Two-electron density-matrix bounds for the thioformaldehyde radical anion (H₂CS⁻), (11e, 9o)

The model geometry is planar C2v, with these bond lengths in Å: C–S 1.71; each C–H 1.10. Angle: H1–C–H2 115°. H is the Coulomb Hamiltonian of 11 electrons in the 9 natural orbitals of a ²B₁ CASSCF/cc-pVDZ solution, with 7 inner orbitals (5 a₁, 1 b₁, 1 b₂) kept full. This finite model is defined by its integrals in double precision, and its lower bounds say nothing about the continuum.

Orbitals (C2v labels; main atomic weights):
1 (b₂): S 3p
2 (b₁): π(C–S); S 3p 75%, C 2p 25%
3 (a₁): σ(C–S, C–H); C 2s 47%, H 1s 40%
4 (b₂): σ(C–H); C 2p 51%, H 1s 49%
5 (a₁): σ(C–S); S 3p 47%, C 2p 41%
6 (b₁): π*(C–S); C 2p 72%, S 3p 25%
7 (a₁): σ*(C–S); S 3p 38%, C 2s 33%
8 (a₁): σ*(C–S, C–H); H 1s 43%, C 2p 32%
9 (b₂): σ*(C–H); H 1s 49%, C 2p 44%

The determinant Φ with occupations |222221000⟩ and unpaired spins up lies at −436.5105 hartree. E is H's lowest doublet eigenvalue, in millihartree (mEh) from there, and −E will be called the correlation energy. How closely does each positivity condition bound E, and what does it forbid?

Energy bounds are rounded outwards (lower ones down, upper ones up). The gaps and percentages that follow come from the printed numbers, and are rounded down where marked ≥.

⟨H⟩ is linear in the one- and two-electron density matrices (the moments), so its minimum under conditions that every state obeys is a lower bound, here certified in interval arithmetic. The minimizing moments are called the optimum. With annihilators a, occupations n = a†a and their total N, ⟨B†B⟩ ≥ 0 for any linear combination B of monomials aa (D), a†a† (Q) or a†a (G). For aaa (T1) or a†aa (T2), the three-electron terms cancel in ⟨B†B + BB†⟩ ≥ 0. With S_z = S = 1/2, the sum rules are ⟨X(N↑ − 6)⟩ = ⟨X(N↓ − 5)⟩ = ⟨XS₊⟩ = 0 for X = 1 or a†a. They fix 15 ↑↑, 30 ↑↓ and 10 ↓↓ electron pairs, and 3, 12 and 6 hole pairs. The 1,367 distinct moments fill blocks of these sizes.
operators | A₁ | A₂ | B₁ | B₂
D, Q, ΔS_z = 0 | 29 | 12 | 16 | 24
D, Q, ΔS_z = ±1 | 10 | 6 | 8 | 12
G, ΔS_z = 0 | 58 | 24 | 32 | 48
G, ΔS_z = ±1 | 29 | 12 | 16 | 24
T1, ΔS_z = ±1/2 | 92 | 72 | 70 | 90
T1, ΔS_z = ±3/2 | 20 | 24 | 18 | 22
T2, ΔS_z = ±1/2 | 312 | 216 | 228 | 297
T2, ΔS_z = ±3/2 | 92 | 72 | 70 | 90

H couples Φ by V = 96 mEh to a function with occupations |212212100⟩ that lies Δ = 918 above it, so those two alone reach about Δ/2 − √(V² + Δ²/4) = −9.9. Full CI (1,496 ²B₁ functions) gives a state Ψ with the leading weights |222221000⟩ 0.955, |212212100⟩ 0.0075, |222201200⟩ 0.0042, |222021002⟩ 0.0041, |221121011⟩ 0.0037, |221121101⟩ 0.0030 and occupations 1.998, 1.988, 1.981, 1.975, 1.970, 1.011, 0.032, 0.023, 0.023. Ψ proves E ≤ −71.121 and is numerically exact, so a lower bound's gap to that is its own slack. Among cheaper upper bounds, CISD (118 functions) gives −68.4, CISDT (458 functions) gives −69.1 and CISDTQ (995 functions) gives −71.072, with excitations counted by orbital occupations.

In the ladder, Pauli caps each spin orbital at one electron. An eigenvalue is the least value of a condition's mean square over B with coefficients of norm 1, and the last column has those below −10⁻⁵ of the next two conditions, at each optimum.
conditions | E ≥ | gap | gap over −E | seconds | eigenvalues
D | −7133 | 7061.879 | 9929% | 1.8 | Q −4.3, G −23
D+Pauli | −5357 | 5285.879 | 7432% | 1.9 | Q −1.0, G −8.4
DQ | −349 | 277.879 | 391% | 2.1 | G −0.98, T1 −0.18
DG | −88.56 | 17.439 | 25% | 3.3 | Q −0.020, T1 −0.015
DQG | −81.91 | 10.789 | 15% | 3.5 | T1 −0.0074, T2 −0.011
DQG+T1 | −74.75 | 3.629 | 5.1% | 7.5 | T2 −0.0024
DQG+T2 | −71.376 | 0.255 | 0.36% | 42 | –
DQG+T1+T2 | −71.376 | 0.255 | 0.36% | 48 | –

D alone lets orbital 3 [σ(C–S, C–H)] hold 4.86 electrons, and Pauli closes 25% of the D gap.

The D+Pauli optimum violates Q, for example on orbital 1 [S 3p]. For B = a†₁↑a†₁↓, B†B = (1−n₁↑)(1−n₁↓) = 1 − n₁↑ − n₁↓ + n₁↑n₁↓ has the rounded mean 0.000 in Ψ, but −0.996 in that optimum. In all, Q closes 95% of the D+Pauli gap. Imposing this inequality alone gives E ≥ −5210, or 2.9% of the gain from Q.

The DQ optimum violates G, for example on orbitals 7 [σ*(C–S)] and 9 [σ*(C–H)]. For B = a†₇↓a₉↓, B†B = (1−n₇↓)n₉↓ = n₉↓ − n₇↓n₉↓ has the mean 0.010 in Ψ, but −0.038 in that optimum. In all, G closes 96% of the DQ gap. Imposing this inequality alone gains next to nothing. All of G on these 2 orbitals gives E ≥ −347, or 0.7% of the gain from G.

The DG optimum violates Q, for example on orbitals 1 [S 3p] and 2 [π(C–S)]. For B = a†₁↓a†₂↓, B†B = (1−n₁↓)(1−n₂↓) = 1 − n₁↓ − n₂↓ + n₁↓n₂↓ has the rounded mean 0.000 in Ψ, but −0.004 in that optimum. In all, Q closes 38% of the DG gap. Imposing this inequality alone gives E ≥ −88.49, or 1.1% of the gain from Q. All of Q on these 2 orbitals gives E ≥ −88.41, or 2.3% of that gain.

The DQG optimum violates T1, for example on orbitals 4 [σ(C–H)], 5 [σ(C–S)], 7 [σ*(C–S)], 8 [σ*(C–S, C–H)] and 9 [σ*(C–H)]. Take B₁ = a₈↓a₇↓a₄↓ and B₂ = a₉↓a₇↓a₅↓ (braces are anticommutators).
rounded mean of | Ψ | DQG
{B₁†, B₁} = n₄↓n₇↓n₈↓ + (1−n₄↓)(1−n₇↓)(1−n₈↓) = 1 − n₄↓ − n₇↓ − n₈↓ + n₄↓n₇↓ + n₄↓n₈↓ + n₇↓n₈↓ | 0.0083 | 0.0080
{B₂†, B₂} = n₅↓n₇↓n₉↓ + (1−n₅↓)(1−n₇↓)(1−n₉↓) | 0.0042 | 0.0023
{B₁†, B₂} = [n₇↓ + (1−n₇↓)]a†₄↓a†₈↓a₉↓a₅↓ = a†₄↓a†₈↓a₉↓a₅↓ | −0.0046 | −0.0058
In the last column the cross term's size exceeds the Cauchy–Schwarz limit √(0.0080×0.0023) = 0.0043. For B = B₁ + 2B₂, ⟨B†B + BB†⟩ = 0.0080 + 4×0.0023 − 4×0.0058 = −0.0060, against 0.0067 in Ψ. In all, T1 closes 66% of the DQG gap. Imposing this 2×2 block alone gives E ≥ −81.88, or 0.4% of the gain from T1. All of T1 on these 5 orbitals gives E ≥ −81.27, or 8.9% of that gain.

The DQG optimum violates T2, for example on orbitals 3 [σ(C–S, C–H)], 5 [σ(C–S)], 6 [π*(C–S)], 7 [σ*(C–S)] and 8 [σ*(C–S, C–H)]. Take B₁ = a†₆↑a₇↓a₅↓ and B₂ = a†₆↑a₈↓a₃↓.
rounded mean of | Ψ | DQG
{B₁†, B₁} = n₅↓(1−n₆↑)n₇↓ + (1−n₅↓)n₆↑(1−n₇↓) = n₆↑ − n₅↓n₆↑ + n₅↓n₇↓ − n₆↑n₇↓ | 0.0044 | 0.0037
{B₂†, B₂} = n₃↓(1−n₆↑)n₈↓ + (1−n₃↓)n₆↑(1−n₈↓) | 0.0047 | 0.0009
{B₁†, B₂} = [(1−n₆↑) + n₆↑]a†₅↓a†₇↓a₈↓a₃↓ = a†₅↓a†₇↓a₈↓a₃↓ | 0.0029 | 0.0033
In the last column the cross term's size exceeds the Cauchy–Schwarz limit √(0.0037×0.0009) = 0.0018. For B = B₁ − B₂, ⟨B†B + BB†⟩ = 0.0037 + 0.0009 − 2×0.0033 = −0.0020, against 0.0033 in Ψ. In all, T2 closes 98% of the DQG gap. Imposing this 2×2 block alone gives E ≥ −81.88, or 0.3% of the gain from T2. All of T2 on these 5 orbitals gives E ≥ −80.25, or 16% of that gain.

T2 closes 93% of the DQG+T1 gap. Its eigenvalue −0.0024 at that optimum belongs to B = 0.32 a†₆↓a₇↓a₆↑ + 0.29 a†₃↓a₄↓a₄↑ + 0.26 n₇↑a₅↑ − 0.26 a†₉↑a₈↑a₄↑ + 0.21 a†₈↑a₇↑a₅↑ + …

The optima's moments, here and above, are uncertified. In this selection, n with no arrow counts both spins, and S is an orbital's spin.
rounded mean of | Ψ | DQG+T1+T2 | DQG+T1 | DQG | DQ
n₁ | 1.998 | 1.998 | 1.995 | 1.995 | 1.876
n₂ | 1.988 | 1.988 | 1.986 | 1.983 | 1.893
n₃ | 1.981 | 1.980 | 1.980 | 1.977 | 1.869
n₄ | 1.975 | 1.975 | 1.973 | 1.972 | 1.854
n₅ | 1.970 | 1.970 | 1.968 | 1.967 | 1.851
n₆ | 1.011 | 1.011 | 1.014 | 1.014 | 1.173
n₇ | 0.032 | 0.032 | 0.036 | 0.039 | 0.179
n₈ | 0.023 | 0.023 | 0.024 | 0.027 | 0.152
n₉ | 0.023 | 0.023 | 0.024 | 0.027 | 0.153
a†₉↑a†₉↓a₄↓a₄↑ | −0.065 | −0.065 | −0.069 | −0.070 | −0.239
a†₇↑a†₇↓a₅↓a₅↑ | −0.065 | −0.065 | −0.066 | −0.073 | −0.116
a†₈↑a†₈↓a₃↓a₃↑ | −0.038 | −0.039 | −0.044 | −0.066 | −0.080
S₅·S₇ | −0.006 | −0.006 | −0.006 | −0.008 | 0.000
S₃·S₄ | −0.005 | −0.005 | −0.005 | −0.003 | 0.016

So −71.376 ≤ E ≤ −71.121. CISD provably holds at least 68.4/81.91 ≥ 83.5% of the correlation energy by DQG, and 68.4/71.376 ≥ 95.8% by DQG+T1+T2.